Bottom of the lowest band, from local energies, in a hexagonal lattice with space group P6̄m2

A particle in the infinite continuum has H = −∇² + V, where

V = 0.8 C₁ + C₂
C₁ = cos z
C₂ = [sin x − sin y − sin(x − y)] cos z

The coordinates are the phases bᵢ·r of the cell's reciprocal basis, so ∇² = ∂x² + ∂x∂y + ∂y² + 1.5∂z², with energies in units of ħ²b₁²/2m. Reciprocal vectors G = (h, j, l) have integer entries, and |G|² = h² + hj + j² + 1.5l². Bound the least energy E₀, which is measured from V's mean.

Bounds are rounded outwards (lower ones down, upper ones up). Percentages come from the printed numbers.

Term by term V ≥ −(0.8×1 + 1×3) = −3.8, and subdividing the cell proves V ≥ v = −3.4. To improve on E₀ ≥ −3.4, write H = (∇ + ∇S)†·(∇ + ∇S) + ε, with S real and periodic. Here ε = V + ∇²S − |∇S|² is the local energy of exp(−S). The first term is nonnegative and annihilates exp(−S), so min ε ≤ E₀ ≤ max ε (Barta).

Build S from C₁ and C₂. Each symmetrized wave C below has −∇²C = tC, so its coefficient in ∇Cᵢ·∇Cⱼ is that in CᵢCⱼ times (tᵢ + tⱼ − t)/2.

wave | t | size at most
C₁ | 1.5 | 1
C₂ | 2.5 | 3
C₃ = cos x + cos y + cos(x − y) | 1 | 3
C₄ = sin x − sin y − sin(x − y) | 1 | 3
C₅ = cos(2x − y) + cos(x − 2y) + cos(x + y) | 3 | 3
C₆ = cos 2x + cos 2y + cos(2x − 2y) | 4 | 3
C₇ = cos 2z | 6 | 1
C₈ = [cos x + cos y + cos(x − y)] cos 2z | 7 | 3
C₉ = [sin x − sin y − sin(x − y)] cos 2z | 7 | 3
C₁₀ = [cos(2x − y) + cos(x − 2y) + cos(x + y)] cos 2z | 9 | 3
C₁₁ = [cos 2x + cos 2y + cos(2x − 2y)] cos 2z | 10 | 3

C₁² = 1/2 + (1/2) C₇, so |∇C₁|² = 3/4 − (3/4) C₇
C₁C₂ = (1/2) C₄ + (1/2) C₉, so ∇C₁·∇C₂ = (3/4) C₄ − (3/4) C₉
C₂² = 3/4 − (1/2) C₃ + (1/2) C₅ − (1/4) C₆ + (3/4) C₇ − (1/2) C₈ + (1/2) C₁₀ − (1/4) C₁₁, so |∇C₂|² = 15/8 − C₃ + (1/2) C₅ − (1/8) C₆ − (3/8) C₇ + (1/2) C₈ − C₁₀ + (5/8) C₁₁

For S = s₁C₁ + s₂C₂, ε has mean −0.75 s₁² − 1.875 s₂², and its terms include C₁ times 0.8 − 1.5 s₁ and C₂ times 1 − 2.5 s₂.

The coefficients 8/15 and 0.4 would make ∇²S cancel V. Tuned for a term-by-term estimate, S = 0.28 C₂ gives
ε = −0.147 + 0.8 C₁ + 0.3 C₂ + 0.0784 C₃ − 0.0392 C₅ + 0.0098 C₆ + 0.0294 C₇ − 0.0392 C₈ + 0.0784 C₁₀ − 0.049 C₁₁.
The waves add up to at most 2.6114 in size, so E₀ ≥ −2.759.

Tuned for the true minimum, S = −0.055 C₁ + 0.34 C₂ gives
ε = −0.21901875 + 0.8825 C₁ + 0.15 C₂ + 0.1156 C₃ + 0.02805 C₄ − 0.0578 C₅ + 0.01445 C₆ + 0.04561875 C₇ − 0.0578 C₈ − 0.02805 C₉ + 0.1156 C₁₀ − 0.07225 C₁₁.
At (0, π, π), ε ≈ −1.345, and subdivision proves −1.424 ≤ ε ≤ 1.28 everywhere.

Since min ε is concave in S, it can be maximized numerically, and then proved by subdivision. The listed waves join S in order of their terms' sizes in the last ε above. The shortfall is measured from the upper end of −0.7178 ≤ E₀ ≤ −0.7177, which Ritz's method and a Schur complement give in 790 fully symmetric functions (the ground state is positive, so it has that symmetry).

waves in S | rounded coefficients of C₁, C₂ | E₀ ≥ | relative shortfall | time
C₁ and C₂ | −0.055, 0.34 | −1.424 | 98% | 26 ms
+ C₃, C₁₀ | 0.36, 0.27 | −1.181 | 65% | 0.2 s
+ C₅, C₈, C₁₁ | 0.12, 0.39 | −1.027 | 43% | 1.0 s
+ C₄, C₆, C₇, C₉ | 0.42, 0.29 | −0.879 | 22% | 1.8 s
+ 11 more from the previous row's ε | 0.57, 0.30 | −0.790 | 10% | 0.5 s

The dual of the first row minimizes the energy over densities subject only to the uncertainty relation ⟨−∇²⟩ ≥ (9/16) ⟨C₁⟩²/⟨3/4 − (3/4) C₇⟩ and those for other mixtures of C₁ and C₂. These means are uncertified:

mean of | relaxed density | ground state
C₁ | −0.73 | −0.66
C₂ | −1.4 | −1.1
−∇² | 0.57 | 0.87

Second-order perturbation theory gives −0.8²×(1/2)/1.5 − 1²×(3/4)/2.5 ≈ −0.5133, which is provably too high, by about 28% of |E₀|.